Bound states of a network with nine attractive vertices and two leads

The wires are AB, AD, BC, BD, DE, EH, FG, FI, GJ, JK of length 1; EF, HM, KL, LM of length 2. Half-infinite leads start at B and F. A continuous ψ has the energy ∫ψ′² + Σαψ(vertex)², with α = −3 at E, G, H and K; α = −2 at C, F, J, L and M; α = 0 at B and D; α = 2 at A and I. Count the levels λ = −κ² below the continuum, and bound them.

Bounds on λ and κ are rounded outwards (lower ones down, upper ones up), and for the supersolution κ coth κℓ is rounded down and κ/sinh κℓ up. Percentages and factors come from the printed bounds, and are rounded up.

For given vertex values, named after the vertices, the least energy is approached with ψ linear on the wires and nearly constant on the leads:

4A² + 3B² − C² + 3D² − E²/2 + F²/2 − G² − 3H²/2 + 3I² − 3K²/2 − L² − M² − 2AB − 2AD − 2BC − 2BD − 2DE − EF − 2EH − 2FG − 2FI − 2GJ − HM − 2JK − KL − LM
= −(C + B)² + 3(I − F/3)² + 4(A − B/4 − D/4)² + (15/4)(B − D/3)² + (7/3)(D − 3E/7)² − (13/14)(E + 7F/13 + 14H/13)² + (17/39)(F − 39G/17 + 21H/17)² − (56/17)(G − 3H/8 + 17J/56)² − (5/8)(H + 3J/5 + 4M/5)² + (37/70)(J − 70K/37 + 21M/37)² − (251/74)(K + 37L/251 − 42M/251)² − (465/502)(L + 293M/465)² − (143/465)M².

With seven negative squares, there are exactly seven negative levels.

Cutting every wire at its midpoint lowers all levels, and forcing ψ = 0 at a vertex's neighbours raises the lowest. Either way, each attractive vertex is left at the centre of a star, whose κ solves one equation.

vertex | cut star | pinned star
C | κ[tanh(κ/2)] = 2, κ ≤ 2.4 | κ[coth(κ)] = 2, κ ≥ 1.91
E | κ[2 tanh(κ/2) + tanh(κ)] = 3, κ ≤ 1.421 | κ[2 coth(κ) + coth(2κ)] = 3, κ ≥ 0.631
F | κ[1 + 2 tanh(κ/2) + tanh(κ)] = 2, κ ≤ 0.818 | unbound: Σ1/ℓ = 5/2 ≥ 2
G | κ[2 tanh(κ/2)] = 3, κ ≤ 1.981 | κ[2 coth(κ)] = 3, κ ≥ 1.28
H, K | κ[tanh(κ/2) + tanh(κ)] = 3, κ ≤ 1.803 | κ[coth(κ) + coth(2κ)] = 3, κ ≥ 1.4
J | κ[2 tanh(κ/2)] = 2, κ ≤ 1.544 | unbound: Σ1/ℓ = 2 ≥ 2
L, M | κ[2 tanh(κ)] = 2, κ ≤ 1.2 | κ[2 coth(2κ)] = 2, κ ≥ 0.957

So −5.76 ≤ λ₁ ≤ −3.64.

For given vertex values, the least energy plus κ²∫ψ² is a quadratic form. Its matrix Q has the diagonal α + κ×(leads) + Σκ coth κℓ and the off-diagonals −κ/sinh κℓ. At κ = 1.97, (κ coth κℓ, κ/sinh κℓ) is (2.048, 0.561) for ℓ = 1; (1.971, 0.077) for ℓ = 2. Rounded down and applied to (1, 2, 24, 1, 1, 1, 2, 1, 1, 1, 1, 1, 1), Q gives

A: 6.096×1 − 0.561×(2 + 1) = 4.413
B: 8.114×2 − 0.561×(1 + 24 + 1) = 1.642
C: 0.048×24 − 0.561×2 = 0.03
D: 6.144×1 − 0.561×(1 + 2 + 1) = 3.9
E: 3.067×1 − 0.561×(1 + 1) − 0.077×1 = 1.868
F: 6.037×1 − 0.077×1 − 0.561×(2 + 1) = 4.277
G: 1.096×2 − 0.561×(1 + 1) = 1.07
H: 1.019×1 − 0.561×1 − 0.077×1 = 0.381
I: 4.048×1 − 0.561×1 = 3.487
J: 2.096×1 − 0.561×(2 + 1) = 0.413
K: 1.019×1 − 0.561×1 − 0.077×1 = 0.381
L: 1.942×1 − 0.077×(1 + 1) = 1.788
M: 1.942×1 − 0.077×(1 + 1) = 1.788

Such a positive vector with no negative row (a supersolution) makes Q positive semidefinite, so λ₁ ≥ −3.8809. In general Q has one negative pivot for each level below −κ². Take the pivots from A to M.

At κ = 1.961 they are 6.08, 8.03, 0.00075, 3.54, 2.95, 6.00, 1.03, 0.895, 3.98, 1.77, 0.824, 1.92, 1.92, and at 1.96 the negative one is C's −0.00019, so −3.8456 ≤ λ₁ ≤ −3.8416.
At κ = 1.691 they are 5.62, 7.05, −0.249, 5.30, 2.24, 5.00, 0.537, 0.318, 3.71, 0.841, 0.0097, 0.021, 0.512, and at 1.69 the negative ones are C's −0.25 and L's −1.6, so −2.8595 ≤ λ₂ ≤ −2.8561.
At κ = 1.56 they are 5.41, 6.59, −0.367, 4.95, 1.88, 4.52, 0.304, 0.019, 3.56, −0.170, 3.04, 1.13, 0.132, and at 1.559 the negative ones are C's −0.37, J's −0.19 and M's −0.010, so −2.4336 ≤ λ₃ ≤ −2.4304.
At κ = 1.407 they are 5.17, 6.06, −0.502, 4.56, 1.47, 3.98, 0.038, −0.369, 2.98, −14.9, 0.040, 0.111, 0.535, and at 1.406 the negative ones are C's −0.50, H's −0.37, J's −16 and M's −0.47, so −1.9797 ≤ λ₄ ≤ −1.9768.
At κ = 1.069 they are 4.71, 4.99, −0.784, 3.76, 0.624, 2.77, −0.540, −1.68, 3.22, 1.96, −0.899, 0.271, 0.0015, and at 1.068 the negative ones are C's −0.78, G's −0.54, H's −1.7, K's −0.90 and M's −0.0025, so −1.1428 ≤ λ₅ ≤ −1.1406.
At κ = 0.735 they are 4.35, 4.06, −1.03, 3.09, −0.107, 3.10, −0.923, 4.71, 2.90, 1.03, −1.82, −0.296, 0.0027, and at 0.734 the negative ones are C's −1.0, E's −0.11, G's −0.93, K's −1.8, L's −0.30 and M's −0.00089, so −0.5403 ≤ λ₆ ≤ −0.5387.
At κ = 0.288 they are 4.05, 3.13, −1.28, 2.48, −0.783, 1.18, −1.77, −0.337, 2.80, 0.813, −2.62, −0.806, 0.0020, and at 0.287 the negative ones are C's −1.3, E's −0.78, G's −1.8, H's −0.34, K's −2.6, L's −0.81 and M's −0.00091, so −0.08295 ≤ λ₇ ≤ −0.08236.

Against those upper bounds, κ² of the deepest cut stars overstates the binding energies by at most 50%, 38%, 34%, 65%, a factor of 2.1, a factor of 3.8 and a factor of 18, and the supersolution, with κ set just above the numerical ground state's, overstates the first by at most 1.1%.